A one-dimensional cluster A₂B₂ with contact forces

The real line holds two bosons A of mass 4 and two bosons B of mass 1. H = Σpᵢ²/2mᵢ + Σgᵢⱼδ(xᵢ − xⱼ) over six pairs (ħ = 1), where g(AA) = 1, g(AB) = −2 and g(BB) = −3. Is A₂B₂ stable, and where is the bottom E of its spectrum?

Decimal bounds, including those on the margin of stability, are rounded outwards (lower ones down, upper ones up). Percentages come from the printed bounds.

A pair of reduced mass μ has the cusp exp(−κ|x|), with κ = −μg: κ(AA) = −1 × 2 = −2, κ(AB) = 2 × 4/5 = 8/5 and κ(BB) = 3 × 1/2 = 3/2. So AB is bound at −½ × 8/5 × 2 = −8/5 and B₂ is bound at −½ × 3/2 × 3 = −9/4.

Hall–Post: the internal kinetic energy is the sum of the pairs' relative ones with weights (mᵢ + mⱼ)/10, and each weight divides that pair's energy. Dropping the AA repulsion leaves E ≥ −4 × (8/5)/(1/2) − (9/4)/(1/5) = −481/20 = −24.0500.

Barta: E is at least the least Hψ/ψ of any positive ψ. The product ψ of the six cusps cancels every δ, and decays in each gap at the rate a = Σκ of the pairs spanning it. With vᵢ = −∂ᵢ ln ψ/mᵢ, the four orderings up to reflection have
ordering | a | v | Hψ/ψ = −Σ½mv² | probability, rounded to sum to 1
AABB | 6/5, 32/5, 47/10 | −3/10, −13/10, 17/10, 47/10 | −9/50 − 169/50 − 289/200 − 2209/200 = −321/20 | 0.1202
ABAB | 6/5, 27/10, 47/10 | −3/10, −3/2, −1/2, 47/10 | −9/50 − 9/8 − 1/2 − 2209/200 = −257/20 | 0.2851
ABBA | 6/5, 27/10, 6/5 | −3/10, −3/2, 3/2, 3/10 | −9/50 − 9/8 − 9/8 − 9/50 = −261/100 | 0.5583
BAAB | 47/10, 27/10, 47/10 | −47/10, 1/2, −1/2, 47/10 | −2209/200 − 1/2 − 1/2 − 2209/200 = −2309/100 | 0.0364
The least value, in BAAB, proves E ≥ −2309/100 = −23.0900. The probabilities go as 1/Πa, halved for ABBA and BAAB with no separate mirror image, and averaging with their unrounded values gives E ≤ −7.8908.

The v need not be a gradient. Squaring ∂ᵢ + mᵢvᵢ proves E ≥ −max Σ½mv² whenever the separation speeds of two neighbours, before and after their exchange, add up to at least −2g: −2 for AA, 4 for AB and 6 for BB. The optimum rounds to this, with v reversed and negated in mirror images.
ordering | v | Σ½mv²
AABB | −0.19, −1.19, 1.28, 4.28 | 12.8828
ABAB | −1.18, −1.13, 0.4, 4.27 | 12.8597
ABBA | −1.63, −1.5, 1.5, 1.63 | 12.8776
BAAB | −3.45, 0.5, −0.5, 3.45 | 12.9025
In AABB, for instance, AA has 2 × (−1) = −2, AB has 2.47 + 1.53 = 4 with ABAB and BB has 2 × 3 = 6. Hence E ≥ −12.9025.

For an upper bound, let the rate in a gap depend freely on the two groups that it separates: a = 3.5 for A–AB₂, 4.3 for B–A₂B, 6.1 for A₂–B₂ and 4.7 for AB–AB.
ordering | probability | v | Σ½mv² | contacts Σga
AABB | 0.2760 | −0.875, −0.65, 1.8, 4.3 | 13.24 | 3.5 − 12.2 − 12.9 = −21.6
ABAB | 0.3582 | −0.875, −1.2, 0.1, 4.3 | 11.52 | −7 − 9.4 − 8.6 = −25
ABBA | 0.2200 | −0.875, −1.2, 1.2, 0.875 | 4.503 | −7 − 14.1 − 7 = −28.1
BAAB | 0.1458 | −4.3, −0.1, 0.1, 4.3 | 18.53 | −8.6 + 4.7 − 8.6 = −12.5
The unrounded entries give E ≤ −11.4500, and sums of 3, 8 and 24 such functions, with identical particles told apart and then symmetrized, give −11.6872, −11.8470 and −11.8872 (1.5 s).

Against E ≤ −11.8872, relative gaps are 102% for Hall–Post, 94% for Barta and 8.3% for the unrounded v, whose bound is −12.8791 (10 ms). Dropping the AA repulsion lowers that to −14.135. Uncertified, the optimum's multipliers (and the trial state) give probability 0.326 (0.366) to ABAB, 0.344 (0.294) to AABB and 0.107 (0.174) to ABBA, the trial state's three likeliest orderings, while ⟨δ⟩ is 0.59 (1.42) for AA, 2.42 (2.30) for AB and 2.33 (2.26) for BB.

The same bound on the fragments gives thresholds of at least −7.4007 for A + AB₂, at least −3.6942 for B + A₂B, −16/5 for AB + AB and −9/4 for A₂ + B₂. So A₂B₂ is stable, by at least 4.4865, or about 38% of |E|.